Laser alignment of 4-chlorobenzonitrile at 3 GW/cm²

Treat 4-chlorobenzonitrile (SMILES N#Cc1ccc(Cl)cc1) as a rigid rotor with polarizabilities 23.71, 13.78 and 8.43 Å³ along its principal axes of inertia a, b and c (B3LYP/def2-SVPD), in a linearly polarized, nonresonant laser. With no angular momentum about the polarization, a state is a function of the polarization's direction n = (x, y, z) in that frame. In GHz, with L = −i n×∇ on the unit sphere, rounded rotational constants, a coupling of 0.3163 per Å³·GW/cm² and an isotropic shift dropped,

H = 5.62 L_x² + 0.685 L_y² + 0.611 L_z² − 14.5x² − 5.1y².

Ignoring nuclear spin, bound the ground level E, the distance δ to the lowest level that is odd under n → −n, and the alignment ⟨x²⟩. All claims are about this model, not about experiment.

Bounds, including derived ones, are rounded outwards (lower ones down, upper ones up). Percentages come from the printed numbers.

Write X = x², Y = y² and Z = z², so that X + Y + Z = 1. Since ‖(iL_x − w·yz)ψ‖² ≥ 0, L_x² ≥ w(Z − Y) − w²YZ for any real w, and cyclically for the other axes. The choices w = (−0.26, 3.81, −3.55) give

5.62 L_x² ≥ −1.4612(Z − Y) − 0.379912YZ,
0.685 L_y² ≥ 2.60985(X − Z) − 9.9435285ZX,
0.611 L_z² ≥ −2.16905(Y − X) − 7.7001275XY,

so H ≥ U ≈ −9.7211X − 5.8079Y − 4.0711Z − 0.3799YZ − 9.9435ZX − 7.7001XY. A quadratic on a triangle is lowest at a corner, or at a stationary point of an edge or of the inside. The corners give −9.7211, −5.8079 and −4.0711, and the stationary points −10.1846 at (0.784, 0, 0.216), −10.1867 at (0.754, 0.246, 0) and −10.1889 at (0.765, 0.144, 0.091). Hence E ≥ −10.189, where the potential alone gives −14.5.

The table shows what each square is worth, with the other w's optimized again. If the w's add to zero, U is the local energy of the exponential of a quadratic form, as in Barta's method. Slack is the distance to the best upper bound below, −9.66858557, relative to the zero-point energy 4.83.

choice | bound | slack
all three free | −10.189 | 11%
sum zero: (−0.26, 3.8, −3.54) | −10.189 | 11%
without 5.62 L_x² | −10.222 | 11%
without 0.685 L_y² | −11.45 | 37%
without 0.611 L_z² | −11.24 | 33%

Here the third free parameter gains almost nothing over Barta's form.

From above, |x|³ has ⟨x²⟩ = 7/9 and energy 1.296·9/5 − 14.5·7/9 − 5.1/9, so E ≤ −9.511, too high by 3.3% of the zero-point energy. To converge, keep the spherical harmonics of one parity up to degree J (Ritz's upper bound), and among the rest replace the potential by −14.5. That lowers H and leaves only degree J + 2 coupled, while higher degrees lie above 0.611(J + 4)(J + 5) − 14.5.

J (even, odd) | E | odd level | δ | time
0, 1 | [−12.7, −6.5] | [−10.9, −8.4] | [−4.4, 4.3] | 10 ms
2, 3 | [−9.87, −9.38] | [−9.637, −9.558] | [−0.26, 0.32] | 10 ms
4, 5 | [−9.6705, −9.6618] | [−9.61398, −9.61315] | [0.0478, 0.0574] | 10 ms
6, 7 | [−9.668593, −9.668538] | [−9.6138427, −9.6138393] | [0.054695, 0.054754] | 20 ms
8, 9 | [−9.66858573, −9.66858557] | [−9.6138422894, −9.6138422830] | [0.0547432, 0.0547435] | 30 ms

This passes the three squares at J = 2. Without the laser δ would be 1.296, so it is now 0.042 of that. E is concave in the coefficient 14.5 of −x², with slope −⟨x²⟩. It is at least −9.59306 at 14.4 and −9.74424 at 14.6, and at most −9.66858 midway. So (−9.59306 + 9.66858)/0.1 ≤ ⟨x²⟩ ≤ (−9.66858 + 9.74424)/0.1, and the a axis of 4-chlorobenzonitrile has 0.7552 ≤ ⟨x²⟩ ≤ 0.7566. The last Ritz state has means (0.756, 0.126, 0.118) for (X, Y, Z), uncertified.

Gaps and ratios use the printed bounds unless stated. Intermediate decimals and uncertified values are each rounded from full precision.